Ground state of 11 particles with the Yukawa repulsion exp(−3r)/r in a 2D harmonic trap

11 identical classical particles move in 2 dimensions, each with the energy U = ρ²/2 at distance ρ from the centre. Each of the 55 pairs adds v = exp(−3r)/r, with r the straight-line distance. Enclose the lowest energy E₀ over all configurations.

Bounds, including the cost of any other n, are rounded outwards (lower ones down, upper ones up). Gaps come from the printed bounds, and shares of the gap are rounded so that they add up.

The tangent in r² at r = 1.16 gives v ≥ 0.086048 − 0.044211r² (rounded outwards). As Σ_pairs r² ≤ 11 Σρ², each particle is left with U − 0.486321ρ² ≥ 0, and E₀ ≥ 4.73. A regular 11-gon at ρ = 1.02 has the distances 0.575, 1.103, 1.542, 1.856, 2.019. Unrounded, they give v = 0.310, 0.0332, 0.00636, 0.00206, 0.00116, with U = 0.5202, so E₀ ≤ 9.61.

The best of 600 numerical descents (one mirror line), with its particles grouped by ρ, and with distances and energies from the unrounded positions:
particles | ρ | azimuths φ (°) | nearest r | ΣU | Σv within
3 | 0.412 | 61 180 299 | 0.709 | 0.2544 | 0.4953
8 | 0.97 to 1.15 | 0 44 90 134 180 226 270 316 | 0.74 to 0.8 | 4.6371 | 0.8784
Pairs between rows add 1.4035. The total, verified and rounded up, gives E₀ ≤ 7.6687.

Let K(x, x′) = Σ_m K_m(ρ, ρ′) cos m(φ − φ′). If each K_m is a positive semidefinite form in a few functions of ρ, then Σ_ij K, with i = j included, is a sum of squares. Subtracting it and sharing the one-body terms among the pairs gives E₀ ≥ 55 min [v − 2K(x, x′) + W(x) + W(x′)] with W = [U − K(x, x)]/10. With functions adapted to the trial configuration above, a semidefinite program picks K at sampled positions, and the minimum is then bounded rigorously on small cells, and far out by the growth of U. Its dual, the relaxed optimum, is a pair distribution that no configuration need have. The table gives its (uncertified) particle count and mean ρ in zones cut midway between the rows above. Gaps are relative to 11a|v′(a)| = 5.02, with a = 0.750 the median nearest distance.
functions for m = 0, 1, … | relaxed optimum | lower bound | gap | seconds
3 1 1 | 6.37 at 0.5, 4.63 at 1.06 | 5.39 | 45% | 5.3
4 2 1 1 1 | 3.33 at 0.66, 7.67 at 0.87 | 6.39 | 25% | 5.2
5 3 3 2 2 1 1 | 3.32 at 0.45, 7.68 at 1.07 | 7.5771 | 1.8% | 5.7
6 5 4 4 3 3 2 2 1 1 1 | 3 at 0.41, 8 at 1.07 | 7.6607 | 0.16% | 9.7
8 6 6 5 5 5 4 4 3 3 2 2 2 1 1 1 | 2.99 at 0.41, 8.01 at 1.07 | 7.6635 | 0.10% | 13

A harmonic costs nothing on a thin ring where its own sum vanishes. On the trial's largest row, the unrounded angles give Σ_ij cos m(φ − φ′) = 0.0006, 0.0002, 0.03, 3×10⁻⁵, 0.07, 0.002, 0.03, 63.54, 0.05, 0.01, 0.36, 0.003, 0.46, 0.01 for m = 1 to 14. Of the best kernel's gap of 0.0052 (with shares from unrounded values), 16% is the trial's Σ_ij K, led by m = 2 (5%) and m = 3 (4%). Passing from sampled positions to whole cells loses 51%, and the rest is pairs above the minimum.

The number n of particles with ρ < 0.6875 is 3 in the trial and 2.99 in the best kernel's relaxed optimum. Once n is fixed, pairs with two, one or no particles there can have separate minima. For n = 3 a new kernel gives 3 × 0.1404812 + 24 × 0.1394396 + 28 × 0.1391705 ≥ 7.6647. One more kernel is made for n = 0 to 2 together and one for n = 4 to 11 together (35 s in all), and each n takes the best bound from any kernel, the earlier ones included:
n | E, at least
0 | 7.8565
1 | 7.7969
2 | 7.7249
3 | 7.6647
4 | 7.7084
5 | 7.7774
6 to 11 | 7.8456
Every ground state thus has n = 3, and any other n costs at least 0.039 more. In all, 7.6647 ≤ E₀ ≤ 7.6687, a gap of 0.080% against the tangent's 59%.